Weighted clusters for the spin-1/2 J–Q model on the bilayer triangular lattice, J = (1, 0.3), Q = 0.5

Spins 1/2 sit on the infinite bilayer triangular lattice. Its 2D cell has two sites (A1, A2), and A1(1,0) is A1 shifted by (1,0) cells. Each cell's seven bonds form two symmetry classes:
class 1, J₁ = 1: A1–A1(1,0), A1–A1(0,1), A1–A1(1,−1), A2–A2(1,0), A2–A2(0,1), A2–A2(1,−1) (in a layer, making separate nets)
class 2, J₂ = 0.3: A1–A2 (rungs, making dimers)
H = Σ J Sᵢ·Sⱼ − Q Σ R counts each bond once, with Q = 0.5 and ħ = 1. Each cell has a term R on the rings A1–A1(0,1)–A2(0,1)–A2, A1–A1(1,−1)–A2(1,−1)–A2 and A1–A1(1,0)–A2(1,0)–A2. On a ring 1–2–3–4, R = Π₁₂Π₃₄ + Π₁₄Π₂₃, with the singlet projector Πᵢⱼ = 1/4 − Sᵢ·Sⱼ. Bound the ground-state energy per site, e.

Bounds are rounded outwards (lower ones down, upper ones up). Unless stated otherwise, gaps and percentages come from the printed numbers.

Let c₁, c₂ be the means of ⟨S·S⟩ over each class and r that of ⟨R⟩ over the rings. Then e = 3c₁ + 0.15 c₂ − 0.75 r. One bond has S·S = −3/4, 1/4 at total spin 0, 1, with levels −0.75, 0.25 in class 1; −0.225, 0.075 in class 2. R lies between 0 and 3/2. Term by term, e ≥ −(9/2) × 0.75 − (1/2) × 0.225 = −3.4875.

Any state bounds e from above. These repeat a unit along the given cell vectors, perhaps with commuting or disjoint gates on top, so that interval arithmetic can evaluate them on the infinite lattice.
optimized unit | repeated by | e ≤
six unentangled spins | (1,1) (1,−2) | −0.7054
one 12-site cluster | (3,−3) (1,1) | −1.1632
one 12-site cluster joined by three 4-site gates | (3,−3) (1,1) | −1.1816

For Anderson's cluster bound, spread one cell's total couplings, 6 for c₁, 0.3 for c₂ and −1.5 for r, over the matching terms in a cluster, to make an operator W. Averaged over its symmetry copies, ⟨W⟩ = 2e in the ground state, so e ≥ λ/2 for its lowest eigenvalue λ. The weights can be tuned, and other terms added with weights that cancel over equivalent places, since neither changes that average. These are six of 42 clusters tried with tuned weights, each the best trade-off of bound and simplicity in its size range, except V, picked as a weaker contrast:
I, a class-1 bond with four of its ten neighbours: A1, A1(1,0), A1(0,1), A1(1,−1), A2, A2(1,0)
II, a square with four of its 16 neighbours: A1, A2, A2(1,0), A1(1,0), A1(0,1), A1(1,−1), A1(0,−1), A1(−1,1)
III, A1 with its seven neighbours and three further sites: A1, A1(−1,0), A1(0,−1), A1(−1,1), A1(1,0), A1(0,1), A1(1,−1), A2, A2(−1,0), A2(0,−1), A2(−1,1)
IV, A1 with its seven neighbours and four further sites: A1, A1(−1,0), A1(0,−1), A1(−1,1), A1(1,0), A1(0,1), A1(1,−1), A2, A2(0,−1), A2(−1,1), A2(0,1), A2(1,−1)
V, A1 with six of its seven neighbours and six further sites: A1, A1(1,0), A1(−1,0), A1(0,1), A1(0,−1), A1(1,−1), A1(−1,1), A2(1,0), A2(−1,0), A2(0,1), A2(0,−1), A2(1,−1), A2(−1,1)
VI, A1 with its seven neighbours and eight further sites: A1, A1(−1,0), A1(0,−1), A1(−1,1), A1(1,0), A1(0,1), A1(1,−1), A2, A2(−1,0), A2(0,−1), A2(−1,1), A2(1,0), A2(0,1), A2(1,−1), A1(1,−2), A1(−1,2)

The table has certified lower bounds on e, with the number of free weights in brackets. The gap is from a row's best bound to the best trial state's energy, relative to 1.0879, that state's depth below the infinite-temperature energy −0.09375.
cluster | sites | bonds by class | equal weights | tuned weights | added pair terms | added four-site terms | gap | seconds
I | 6 | 6+2 | −1.8113 | −1.5546 (2) | −1.5506 (3) | −1.4761 (4) | 27% | 0.1
II | 8 | 10+2 | −2.0092 | −1.3889 (6) | −1.3767 (12) | −1.3492 (57) | 15% | 0.4
III | 11 | 17+4 | −1.5338 | −1.3087 (13) | −1.2998 (29) | not run | 11% | 2
IV | 12 | 18+5 | −1.4602 | −1.3018 (7) | −1.2984 (16) | not run | 11% | 1
V | 13 | 18+6 | −1.6160 | −1.4390 (2) | −1.4360 (5) | −1.3951 (75) | 20% | 20
VI | 16 | 28+7 | −1.3834 | −1.2914 (13) | −1.2732 (33) | not run | 8.4% | 45
On VI, tuned weights close 46% of the gap from −1.3834 and added pair terms 9.0%. The 12 sites of IV beat the 13 of V by 0.0967.

Number the sites of IV from 1 to 12. Each row's terms share its weight evenly.
for | terms | equal weight | mean in a ground state of that W | tuned weight
c₁ | 1–2, 1–5 | 2/3 | −0.009 | 2.09
c₁ | 1–3, 1–4, 1–6, 1–7 | 4/3 | −0.108 | 3.17
c₁ | 2–3, 2–4, 5–6, 5–7 | 4/3 | −0.273 | 0.87
c₁ | 3–7, 4–6 | 2/3 | −0.322 | 0.26
c₁ | 8–9, 8–10, 8–11, 8–12 | 4/3 | −0.112 | −0.32
c₁ | 9–12, 10–11 | 2/3 | −0.380 | −0.07
c₂ | 1–8 | 0.06 | −0.621 | 1.7
c₂ | 3–9, 4–10, 6–11, 7–12 | 0.24 | −0.514 | −1.4
r | 1–6–11–8, 1–7–12–8, 3–1–8–9, 4–1–8–10 | −1 | 1.015 | −1.35
r | 3–7–12–9, 4–6–11–10 | −0.5 | 1.228 | −0.15
Equal weights let c₁ be −0.380 on 9–12 but −0.009 on the equivalent 1–2. Tuning gives these two terms the weights −0.035 and 1.0, and both means become −0.124 in a mixture of the tuned W's lowest states. For total Sᶻ = 0, 1, 2, 3, 4, W's lowest levels are −2.6036, −2.6035, −2.5370, −2.5195, −2.4981, and no other sector goes below the least of them. With these rounded weights, interval Cholesky factorization proves W ≥ −2.6037, so e ≥ −1.3019. The table's −1.3018 comes from a separate certificate, with the weights tuned to seven decimals.

That optimum still tells apart operators that the lattice makes equivalent. Added terms equalize the sets (a), (b) and (c) in turn, each the best of up to four tried, using eight of the nine further free weights.
set | added terms | mean just before its turn | weight
(a) | S·S on 2–5 | 0.076 | 0.11
(a) | S·S on 3–6, 4–7 | 0.003 | 0
(a) | S·S on 9–11, 10–12 | −0.003 | −0.11
(b) | S·S on 2–6, 2–7, 3–5, 4–5 | 0.147 | 0.21
(b) | S·S on 3–4, 6–7 | 0.113 | −0.07
(b) | S·S on 9–10, 11–12 | 0.112 | −0.14
(c) | S·S on 1–9, 1–10, 1–11, 1–12 | 0.103 | −0.23
(c) | S·S on 2–8, 5–8 | 0.102 | 0.14
(c) | S·S on 2–9, 2–10, 5–11, 5–12 | 0.104 | −0.04
(c) | S·S on 3–8, 4–8, 6–8, 7–8 | 0.105 | 0.56
(c) | S·S on 3–12, 4–11, 6–10, 7–9 | 0.101 | −0.43
The ten earlier weights are now 2.34, 3.59, 0.69, 0.2, −0.74, −0.08, 1.53, −1.23, −1.48, −0.02. With this rounding, W ≥ −2.5972, so e ≥ −1.2986, a gain of 0.0033. With unrounded weights, the three steps bring 34.9%, 50.6% and 14.5% of the gain. The table's −1.2984 comes from a separate certificate, with all 16 free weights tuned to seven decimals.

The best lower bound is the table's entry for VI with added pair terms, whose certificate isn't printed. So −1.2732 ≤ e ≤ −1.1816, which is 0.4762 to 0.5678 below the unentangled state's −0.7054. Diagonalizing 18 sites with periods (3,0) (0,3) gives an uncertified −1.2568.
uncertified mean | optimum of cluster VI | best trial state | difference × coefficient in e
c₁ | −0.1104 | −0.0696 | 0.1224
c₂ | −0.6393 | −0.6778 | −0.0058
r | 1.1279 | 1.1616 | −0.0253
The last column adds up to 0.0913, which differs from cluster VI's gap of 0.0916 owing to rounding.

Retuning cluster IV, without added terms, at other values of Q gives these bounds, beside its uncertified means:
Q | e ≥ | c₁ | c₂ | r
−0.1 | −0.6021 | −0.21 | −0.11 | 0.28
0.1 | −0.7402 | −0.20 | −0.34 | 0.65
0.3 | −0.9860 | −0.16 | −0.54 | 0.97
0.7 | −1.6467 | −0.10 | −0.67 | 1.18
0.9 | −2.0047 | −0.09 | −0.69 | 1.21
1.3 | −2.7387 | −0.07 | −0.71 | 1.24
Used as a trial state at another Q, the original ground state has energy e + (−1.5 r)(Q − 0.5), which can't be below that row's bound. Since e ≤ −1.1816, Q = 1.3 gives r ≤ (−2.7387 + 1.1816)/(−1.2) ≤ 1.298 and Q = 0.1 gives r ≥ (−0.7402 + 1.1816)/0.6 ≥ 0.735.